The three lowest ³S° levels of Fe²²⁺, by Lehmann's method

Fe²²⁺ has four electrons around a clamped point nucleus of charge Z = 26. In the continuum, H = Σᵢ(pᵢ²/2 − 26/rᵢ) + Σᵢ<ⱼ 1/rᵢⱼ hartree. The sector ³S° has spin 1, L = 0 and odd parity, with multiplets at E₁ ≤ E₂ ≤ …. Enclose E₁, E₂ and E₃.

Bounds and ranges are rounded outwards (lower ends down, upper ends up), with c and η rounded up. Gaps and the last table's ranges come from the printed numbers.

For a large nuclear charge Z, first-order perturbation theory gives:
order as Z → ∞ | configuration | energy | at Z = 26
1 | 1s2p³ | −(7/8)Z² + 1.2377Z | −559.32
2 | 1s2p²3p | −(29/36)Z² + 0.8964Z | −521.25
3 | 1s2p²3p | −(29/36)Z² + 0.9663Z | −519.43
4 | 1s2p²4p | −(25/32)Z² + 0.7829Z | −507.77

Lehmann's method needs a proved count of the ³S° levels below some ρ. Bazley's inequality 1/r₁₂ ≥ P(P r₁₂ P)⁻¹P gives solvable Hamiltonians below H, where P projects on pairs from a set of hydrogenic and compact Slater-type orbitals. All omitted orbitals of each l are lowered to the first of them (marked ≥) and feel no repulsion, so the lowest state that uses one is infinitely degenerate, and caps every bound.
orbitals | states | cap (core + omitted orbitals) | E₁ ≥ | E₂ ≥ | E₃ ≥ | E₄ ≥
no repulsion | – | – | −591.5 | −544.556 | −544.556 | −528.125
1s, 2p–4p | 18 | ⁴Pᵉ + ≥5p at −506.614 | −564.393 | −524.388 | −523.628 | −510.652
1s, 2p–4p + 5 compact | 390 | ⁴Pᵉ + ≥5p at −505.032 | −561.119 | −522.308 | −521.017 | −508.762
1s, 2p–5p + 9 compact | 2238 | ⁴Pᵉ + ≥6p at −500.803 | −560.838 | −522.093 | −520.713 | −508.476
1s, 2p–5p + 25 compact | 47712 | ⁴Pᵉ + ≥6p at −500.731 | −560.588 | −521.928 | −520.442 | −508.347

From above, 500 Gaussians exp(−Σ aᵢⱼ rᵢ·rⱼ) times u·(v × w), with u, v and w linear in the rᵢ, projected on ³S°, give E₁ ≤ −560.39048, E₂ ≤ −521.8738 and E₃ ≤ −520.2837. E₁ and E₂ are at least 38 apart; E₂ and E₃ are at least 1.4 apart; E₃ and E₄ are at least 11 apart. So exactly three levels lie below ρ = −508.347.

If (H − x)(H − ρ)/(H + c) is negative on a j-dimensional trial space, with H + c > 0, at least j levels lie between x and ρ. For normalized Ritz vectors ψᵢ with values Uᵢ, the inverse is needed only on Rᵢ = (H − Uᵢ)ψᵢ, and only from above (Goerisch). Split H into kinetic and potential energy, T + V. In this sector H ≥ −560.588, so a dilation gives 0.77T + V ≥ −560.588/0.77. Hence H + c ≥ 0.23(T + 40) for c = 738 ≥ 0.23 × 40 + 560.588/0.77. Heat kernels then give a matrix η ≥ ⟨Rᵢ,(T + 40)⁻¹Rⱼ⟩. As (ρ + c)/0.23 ≤ 999, level i loses about 999ηᵢᵢ/(ρ − Uᵢ) while that is well below the spacings. Otherwise a higher vector's loss can drag down the levels beneath it. The proved bounds solve the whole 3×3 problem, in ball arithmetic.
25 Gaussians (6.4 s):
  U₁ = −558.934, ‖R₁‖² = 61400, η₁₁ = 0.972, proved E₁ ≥ −616.5
  U₂ = −520.143, ‖R₂‖² = 58200, η₂₂ = 1.15, proved E₂ ≥ −587.4
  U₃ = −517.832, ‖R₃‖² = 63300, η₃₃ = 1.70, proved E₃ ≥ −575.9
70 Gaussians (26 s):
  U₁ = −560.296, ‖R₁‖² = 20500, loss ≈ 999 × 0.0782/51.9 = 1.5, proved E₁ ≥ −561.80
  U₂ = −521.674, ‖R₂‖² = 21300, loss ≈ 999 × 0.148/13.3 = 11, proved E₂ ≥ −532.2
  U₃ = −520.081, ‖R₃‖² = 23200, loss ≈ 999 × 0.139/11.7 = 12, proved E₃ ≥ −531.3
200 Gaussians (160 s):
  U₁ = −560.384, ‖R₁‖² = 6370, loss ≈ 999 × 0.00539/52.0 = 0.10, proved E₁ ≥ −560.489
  U₂ = −521.863, ‖R₂‖² = 6740, loss ≈ 999 × 0.0102/13.5 = 0.75, proved E₂ ≥ −522.613
  U₃ = −520.273, ‖R₃‖² = 6700, loss ≈ 999 × 0.0104/11.9 = 0.87, proved E₃ ≥ −521.139
500 Gaussians (1200 s):
  U₁ = −560.39048, ‖R₁‖² = 2070, loss ≈ 999 × 3.76×10⁻⁴/52.0 = 0.0072, proved E₁ ≥ −560.39770
  U₂ = −521.8738, ‖R₂‖² = 2280, loss ≈ 999 × 6.12×10⁻⁴/13.5 = 0.045, proved E₂ ≥ −521.9190
  U₃ = −520.2837, ‖R₃‖² = 2300, loss ≈ 999 × 7.24×10⁻⁴/11.9 = 0.061, proved E₃ ≥ −520.3443

Lower bounds with 500 Gaussians, and gaps relative to binding energies of about 69.1, 30.6 and 29.0:
method | E₁ | E₂ | E₃
comparison Hamiltonian | −560.588 (0.29%) | −521.928 (0.18%) | −520.442 (0.55%)
Lehmann without the weight 1/(H + c) | −714 (222%) | −690 (549%) | −600.2 (276%)
one vector, ρ = the next comparison level | −560.39966 (0.013%) | −522.277 (1.3%) | −520.3443 (0.21%)
one vector, ρ = the bound just proved for the level above | −560.39972 (0.013%) | −522.252 (1.2%) | −520.3443 (0.21%)
all three vectors together | −560.39770 (0.010%) | −521.9190 (0.15%) | −520.3443 (0.21%)
For E₁, moving ρ from −521.928 to −508.347 by including the higher vectors narrows the gap by a factor of 1.3.

Only a core of unnatural parity couples with a free electron to S°. The ³S° continuum starts at the lowest ⁴Pᵉ level of Fe²³⁺, which a separate calculation puts in [−491.3111, −491.3108]. The best enclosures follow, with each binding energy also written as 264.5/ν². The last two columns are the trial states', and uncertified.
i | Eᵢ | Eᵢ − E₁ | binding | ν | ⟨Σrᵢ⟩ | repulsion
1 | [−560.39770, −560.39048] | 0 | [69.0793, 69.0869] | [1.95665, 1.95677] | 0.676 | 30.04
2 | [−521.9190, −521.8738] | [38.471, 38.524] | [30.562, 30.609] | [2.9396, 2.9419] | 0.985 | 22.05
3 | [−520.3443, −520.2837] | [40.046, 40.114] | [28.972, 29.034] | [3.0182, 3.0216] | 0.995 | 23.42